XY triangular-lattice fragment of seven spins with a mode that stretches three bonds

With Pauli matrices X, Y, Z, and no cut-off on the quanta, whose energy is the unit,
H = h + a†a + gV(a + a†), g = 0.4,
h = 0.25(X₁ + X₂ + X₃ + X₄ + X₅ + X₆ + X₇) − 0.25(X₁X₂ + Y₁Y₂ + X₂X₃ + Y₂Y₃ + X₃X₄ + Y₃Y₄ + X₄X₅ + Y₄Y₅ + X₅X₆ + Y₅Y₆ + X₅X₇ + Y₅Y₇ + X₆X₇ + Y₆Y₇),
V = X₁X₂ + Y₁Y₂ + X₃X₄ + Y₃Y₄ + X₆X₇ + Y₆Y₇.
Enclose the lowest energy E.

Bounds are rounded outwards (lower ones down, upper ones up). Gaps come from the printed numbers.

h has the lowest level −3.7294. With |A|² = A†A, dropping |a + gV|² leaves h − 0.16V² ≥ −8.097, where
V² = 6 − 2(Z₁Z₂ + Z₃Z₄ + Z₆Z₇) + 2(X₁X₂X₃X₄ + X₁X₂Y₃Y₄ + Y₁Y₂X₃X₄ + Y₁Y₂Y₃Y₄ + X₁X₂X₆X₇ + X₁X₂Y₆Y₇ + Y₁Y₂X₆X₇ + Y₁Y₂Y₆Y₇ + X₃X₄X₆X₇ + X₃X₄Y₆Y₇ + Y₃Y₄X₆X₇ + Y₃Y₄Y₆Y₇).
The bound ignores the commutators
C = [h, V] = 0.5i(Y₁Z₂ + Z₁Y₂ + Y₃Z₄ + Z₃Y₄ + Y₆Z₇ + Z₆Y₇) + 0.5i(X₁Z₂Y₃ − Y₁Z₂X₃ − X₂Z₃Y₄ + Y₂Z₃X₄ + X₃Z₄Y₅ − Y₃Z₄X₅ − X₅Y₆Z₇ − X₅Z₆Y₇ + Y₅X₆Z₇ + Y₅Z₆X₇),
D = [V, C] = −X₁ − X₂ − X₃ − X₄ − X₆ − X₇ + 2(X₂X₃ + Y₂Y₃) + X₄X₅ + Y₄Y₅ + X₅X₆ + Y₅Y₆ + X₅X₇ + Y₅Y₇ − 2(X₁Z₂Z₃X₄ + Y₁Z₂Z₃Y₄),
C†C = 4 − 0.5(X₂ + X₃) − 1.5X₅ + 0.5(X₁X₂ − Z₁Z₃ − Z₂Z₄ + X₃X₄ − Z₃Z₅ − Z₅Z₆ − Z₅Z₇ + Y₆Y₇) + X₆X₇ − 0.5(X₁X₂X₃ + Y₁X₂Y₃ − X₁Z₂Z₄ − Z₁Z₃X₄ + X₂X₃X₄ + Y₂X₃Y₄ + X₃X₄X₅ + Y₃X₄Y₅ + Y₅X₆Y₇ + Y₅Y₆X₇) − X₅X₆X₇ + 0.5(X₁X₂X₃X₄ + X₁Y₂X₃Y₄ + Y₁X₂Y₃X₄ + Y₁Y₂Y₃Y₄ + Y₁Z₂Y₃Z₄ + Y₁Z₂Z₃Y₄ + Z₁Y₂Y₃Z₄ + Z₁Y₂Z₃Y₄ − X₁Z₂Z₄X₅ − Y₁Z₂Z₄Y₅ + Y₁Z₂Y₆Z₇ + Y₁Z₂Z₆Y₇ + Z₁Y₂Y₆Z₇ + Z₁Y₂Z₆Y₇ + X₂X₃X₄X₅ + X₂Y₃X₄Y₅ + Y₂X₃Y₄X₅ + Y₂Y₃Y₄Y₅ + X₃Z₄X₆Z₇ + X₃Z₄Z₆X₇ + Z₃Y₄Y₆Z₇ + Z₃Y₄Z₆Y₇) + Y₃Z₄Y₆Z₇ + Y₃Z₄Z₆Y₇ + 0.5(Y₁Z₂X₃Z₄Y₅ − Y₁Z₂Y₃Z₄X₅ + Z₁Y₂X₃Z₄Y₅ − Z₁Y₂Y₃Z₄X₅ + X₁Z₂Y₃Y₆Z₇ + X₁Z₂Y₃Z₆Y₇ − Y₁Z₂X₃Y₆Z₇ − Y₁Z₂X₃Z₆Y₇ − Y₁Z₂X₅Y₆Z₇ − Y₁Z₂X₅Z₆Y₇ + Y₁Z₂Y₅X₆Z₇ + Y₁Z₂Y₅Z₆X₇ − Z₁Y₂X₅Y₆Z₇ − Z₁Y₂X₅Z₆Y₇ + Z₁Y₂Y₅X₆Z₇ + Z₁Y₂Y₅Z₆X₇ − X₂Z₃Y₄Y₆Z₇ − X₂Z₃Y₄Z₆Y₇ + Y₂Z₃X₄Y₆Z₇ + Y₂Z₃X₄Z₆Y₇ + X₃Z₄Y₅Y₆Z₇ + X₃Z₄Y₅Z₆Y₇ + Y₃Z₄Y₅X₆Z₇ + Y₃Z₄Y₅Z₆X₇ − Z₃Y₄X₅Y₆Z₇ − Z₃Y₄X₅Z₆Y₇ + Z₃Y₄Y₅X₆Z₇ + Z₃Y₄Y₅Z₆X₇) − Y₃Z₄X₅Y₆Z₇ − Y₃Z₄X₅Z₆Y₇ − 0.5(X₁Z₂Y₃X₅Y₆Z₇ + X₁Z₂Y₃X₅Z₆Y₇ − X₁Z₂Y₃Y₅X₆Z₇ − X₁Z₂Y₃Y₅Z₆X₇ − Y₁Z₂X₃X₅Y₆Z₇ − Y₁Z₂X₃X₅Z₆Y₇ + Y₁Z₂X₃Y₅X₆Z₇ + Y₁Z₂X₃Y₅Z₆X₇ − X₂Z₃Y₄X₅Y₆Z₇ − X₂Z₃Y₄X₅Z₆Y₇ + X₂Z₃Y₄Y₅X₆Z₇ + X₂Z₃Y₄Y₅Z₆X₇ + Y₂Z₃X₄X₅Y₆Z₇ + Y₂Z₃X₄X₅Z₆Y₇ − Y₂Z₃X₄Y₅X₆Z₇ − Y₂Z₃X₄Y₅Z₆X₇).

Eigenstates have ⟨[H, Va]⟩ = ⟨(C − V)a − gV²⟩ = 0. Adding cg times this and its adjoint turns the square into |a + g(1 − c)V − gcC|², and leaves h − g²[(1 + c²)V² − c(1 − c)D + c²C†C]. Its lowest level, a lower bound on E for any c, is at least −8.084 at c = 0.02, −8.079 at 0.03, −8.076 at 0.05, −8.096 at 0.1 and −8.157 at 0.15 (near the best of eleven values tried, 60 ms in all). For c = 0.05 the operator is
h − 0.1604V² + 0.0076D − 0.0004C†C.

The adiabatic bound works with the coordinate q = (a + a†)/2 instead. The zero-point energy of an oscillator of frequency κ gives a†a ≥ (1 − κ²)q² − (1 − κ)/2, and what is left can be minimized at each q. The lowest level of h + 0.8qV is concave in q, so it lies above its chords, and its slope is at most 4.8 in size. At q = −2.8, −2.4, …, 2.8 it is at least −15.623, −13.763, −11.922, −10.108, −8.339, −6.643, −5.077, −3.73, −2.723, −2.822, −4.633, −6.516, −8.417, −10.324, −12.236. With κ = 0.05 the worst piece is −2.717 + 4.6025q + 0.9975q² − 0.475, at q ≈ −2.307, so E ≥ −8.502. A finer and wider grid gives −8.499 at κ = 0.05, and a coherent state at q = −2.3 gives E ≤ −8.010.

Ritz gives −5.020 with 1 quantum, −5.892 with 2, −6.965 with 4, −7.827 with 8 and −8.02358 with 16. From below, E ≥ x if every 128×128 pivot Fₙ = h + n − x − (n + 1)g²VFₙ₊₁⁻¹V is positive, where a completed square shows Fₙ ≥ n/2 for large n. With that and Ritz at 43 quanta, E is in [−8.0240011, −8.0240010] (0.9 s). Relative to the shift from h's level (≈ 4.29) the gaps are 1.7% (square), 1.2% (commutator) and 11% (adiabatic).

uncertified means | h | V² | D | C†C
lowest level at c = 0 | −2.81 | 33.01 | 5.21 | 10.79
at c = 0.05 | −2.78 | 33.21 | 4.99 | 10.83
Ritz state, with ⟨a†a⟩ ≈ 5.3 | −2.70 | 33.62 | 4.49 | 11.08

As g varies, with the lower bounds on the left:
g | square | commutator (c) | adiabatic (κ) | E | coherent state
0.1 | −3.909 | −3.901 (0.15) | −4.173 (0.6) | [−3.890, −3.889] | −3.879
0.2 | −4.545 | −4.523 (0.1) | −4.890 (0.25) | [−4.483, −4.482] | −4.454
0.3 | −5.888 | −5.864 (0.1) | −6.257 (0.1) | [−5.805, −5.804] | −5.778
0.4 | −8.097 | −8.076 (0.05) | −8.499 (0.05) | [−8.025, −8.024] | −8.010
0.6 | −14.998 | −14.987 (0.03) | −15.451 (0) | [−14.955, −14.954] | −14.945
0.8 | −24.957 | −24.951 (0.01) | −25.429 (0) | [−24.930, −24.929] | −24.927